Anticommuting sets for a cluster–Ising model on a triangle with a tail

Each site has a spin ½ with Pauli matrices X, Y, Z, and a string is a product of these. Enclose the lowest eigenvalue E₀ of
  (a) H = −X₁Z₂Z₃ − Z₁X₂Z₃ − 2Z₁Z₂X₃Z₄ − Z₃X₄ − X₁X₂ − 2X₁X₃ − 2X₂X₃ + X₃X₄
  (b) H = −2X₁Z₂Z₃ − 2Z₁X₂Z₃ − 3Z₁Z₂X₃Z₄ − Z₃X₄ + 3Z₁Z₂ + Z₁Z₃ + Z₂Z₃ + 3Z₃Z₄

Bounds are rounded outwards (lower ones down, upper ones up). Percentages come from the rounded numbers as printed.

(a) Giving each term its own lowest eigenvalue, E₀ ≥ −11. These terms anticommute:
  X₁Z₂Z₃ with X₁X₂, X₁X₃, X₃X₄
  Z₁X₂Z₃ with X₁X₂, X₂X₃, X₃X₄
  Z₁Z₂X₃Z₄ with X₁X₃, X₂X₃, X₃X₄
  Z₃X₄ with X₁X₃, X₂X₃, X₃X₄
A sum Σ aP of mutually anticommuting strings squares to Σ a², so it is at least −√(Σ a²). Splitting the terms into such groups,
  −X₁X₂ − Z₁X₂Z₃ ≥ −√(1 + 1) = −√2
  −2X₁X₃ − X₁Z₂Z₃ ≥ −√(4 + 1) = −√5
  −2X₂X₃ − 2Z₁Z₂X₃Z₄ ≥ −√(4 + 4) = −2√2
  X₃X₄ − Z₃X₄ ≥ −√(1 + 1) = −√2
and E₀ ≥ −4√2 − √5 ≥ −7.8930.

Putting a = ⟨P⟩ gives Σ⟨P⟩² ≤ 1 on any such set. These inequalities can be added with weights, even where the sets overlap. The weighted sets
  5 × {Z₁X₂Z₃, X₂X₃}
  4 × {X₁Z₂Z₃, X₁X₂}
  1 × {X₁Z₂Z₃, X₃X₄}
  2 × {Z₃X₄, X₂X₃}
  3 × {Z₃X₄, X₃X₄}
  8 × {Z₁Z₂X₃Z₄, X₁X₃}
  1 × {Z₁Z₂X₃Z₄, X₂X₃}
add up to 5⟨X₁Z₂Z₃⟩² + 5⟨Z₁X₂Z₃⟩² + 9⟨Z₁Z₂X₃Z₄⟩² + 5⟨Z₃X₄⟩² + 4⟨X₁X₂⟩² + 8⟨X₁X₃⟩² + 8⟨X₂X₃⟩² + 4⟨X₃X₄⟩² ≤ 24. By Cauchy–Schwarz, with each squared coupling divided by its coefficient in that sum,
  ⟨H⟩² ≤ 24·(1/5 + 1/5 + 4/9 + 1/5 + 1/4 + 4/8 + 4/8 + 1/4) = 916/15,
so E₀ ≥ −7.8146.

For an upper bound, start from the state with Z₁X₂Z₃ = X₁Z₂Z₃ = Z₃X₄ = Z₁Z₂X₃Z₄ = 1. With c = cos θ and s = sin θ, U = exp(iθG/2) has U†PU = cP + i·sPG if P anticommutes with G. Apply U in turn for
  G = Z₁Y₃, c₁ = 15/17, s₁ = −8/17
  G = Y₂Z₃, c₂ = 21/29, s₂ = −20/29
  G = Y₁Z₂Z₄, c₃ = 12/13, s₃ = −5/13
Only products of the fixed strings have nonzero means in the starting state, so ⟨X₁Z₂Z₃⟩ = c₂c₃ = 252/377, ⟨Z₁X₂Z₃⟩ = c₁c₂ = 315/493, ⟨Z₁Z₂X₃Z₄⟩ = ⟨Z₃X₄⟩ = c₁c₃ + s₁s₂s₃ = 20/29, ⟨X₁X₂⟩ = −s₂ = 20/29, ⟨X₁X₃⟩ = s₁s₂c₃ − c₁s₃ = 315/493, ⟨X₂X₃⟩ = −s₁c₃ + c₁s₂s₃ = 252/377, ⟨X₃X₄⟩ = 0. This gives ⟨H⟩ = −252/377 − 315/493 − 2·(20/29) − 20/29 − 20/29 − 2·(315/493) − 2·(252/377) ≤ −6.6807.

Hence −7.8146 ≤ E₀ ≤ −6.6807, a gap of 17% of the trial energy's depth below the spectrum's mean (at 0). Numerically (uncertified) E₀ ≈ −7.1958, so the lower bound has 55% of the slack. In the numerical ground state the sets have Σ⟨P⟩² ≈ 0.75, 0.89, 0.68, 0.93, 0.86, 0.93, 0.93. Equality in the bound would need, among other things, ⟨X₁Z₂Z₃⟩ ≈ 0.61, ⟨Z₁X₂Z₃⟩ ≈ 0.61 and ⟨Z₁Z₂X₃Z₄⟩ ≈ 0.68, where that state has 0.39, 0.39 and 0.58.

(b) Term by term, E₀ ≥ −16. These terms anticommute:
  X₁Z₂Z₃ with Z₁Z₂, Z₁Z₃
  Z₁X₂Z₃ with Z₁Z₂, Z₂Z₃
  Z₁Z₂X₃Z₄ with Z₁Z₃, Z₂Z₃, Z₃Z₄
  Z₃X₄ with Z₃Z₄
Grouping the terms,
  3Z₁Z₂ − 2Z₁X₂Z₃ ≥ −√(9 + 4) = −√13
  Z₁Z₃ − 2X₁Z₂Z₃ ≥ −√(1 + 4) = −√5
  −3Z₁Z₂X₃Z₄ + 3Z₃Z₄ ≥ −√(9 + 9) = −3√2
  Z₂Z₃ − Z₃X₄ ≥ −2 (term by term)
and E₀ ≥ −2 − 3√2 − √5 − √13 ≥ −12.0843.

The weighted sets
  1 × {Z₁X₂Z₃, Z₁Z₂}
  1 × {Z₁X₂Z₃, Z₂Z₃}
  2 × {X₁Z₂Z₃, Z₁Z₂}
  1 × {Z₁Z₂X₃Z₄, Z₁Z₃}
  1 × {Z₃X₄, Z₃Z₄}
  2 × {Z₁Z₂X₃Z₄, Z₃Z₄}
add up to 2⟨X₁Z₂Z₃⟩² + 2⟨Z₁X₂Z₃⟩² + 3⟨Z₁Z₂X₃Z₄⟩² + ⟨Z₃X₄⟩² + 3⟨Z₁Z₂⟩² + ⟨Z₁Z₃⟩² + ⟨Z₂Z₃⟩² + 3⟨Z₃Z₄⟩² ≤ 8. By Cauchy–Schwarz,
  ⟨H⟩² ≤ 8·(4/2 + 4/2 + 9/3 + 1 + 9/3 + 1 + 1 + 9/3) = 128,
so E₀ ≥ −8√2 ≥ −11.3138.

For an upper bound, start from the state with Z₁X₂Z₃ = X₁Z₂Z₃ = Z₃X₄ = Z₁Z₂X₃Z₄ = 1. Apply U in turn for
  G = Y₄, c₁ = 4/5, s₁ = −3/5
  G = Y₂Z₃, c₂ = 4/5, s₂ = −3/5
Then ⟨X₁Z₂Z₃⟩ = ⟨Z₁X₂Z₃⟩ = c₂ = 4/5, ⟨Z₁Z₂X₃Z₄⟩ = ⟨Z₃X₄⟩ = c₁ = 4/5, ⟨Z₁Z₂⟩ = s₂ = −3/5, ⟨Z₁Z₃⟩ = ⟨Z₂Z₃⟩ = 0, ⟨Z₃Z₄⟩ = s₁ = −3/5. This gives ⟨H⟩ = −2·(4/5) − 2·(4/5) − 3·(4/5) − 4/5 + 3·(−3/5) + 3·(−3/5) = −10.

Hence −11.3138 ≤ E₀ ≤ −10, a gap of 13% of the trial energy's depth below the spectrum's mean (at 0). Numerically E₀ ≈ −10.0692, so the lower bound has 95% of the slack. In the ground state the sets have Σ⟨P⟩² ≈ 0.98, 0.66, 0.98, 0.63, 1.00, 0.99. Equality in the bound would need, among other things, ⟨Z₁Z₃⟩ ≈ −0.71, ⟨Z₂Z₃⟩ ≈ −0.71 and ⟨Z₁Z₂⟩ ≈ −0.71, where that state has −0.07, −0.07 and −0.57.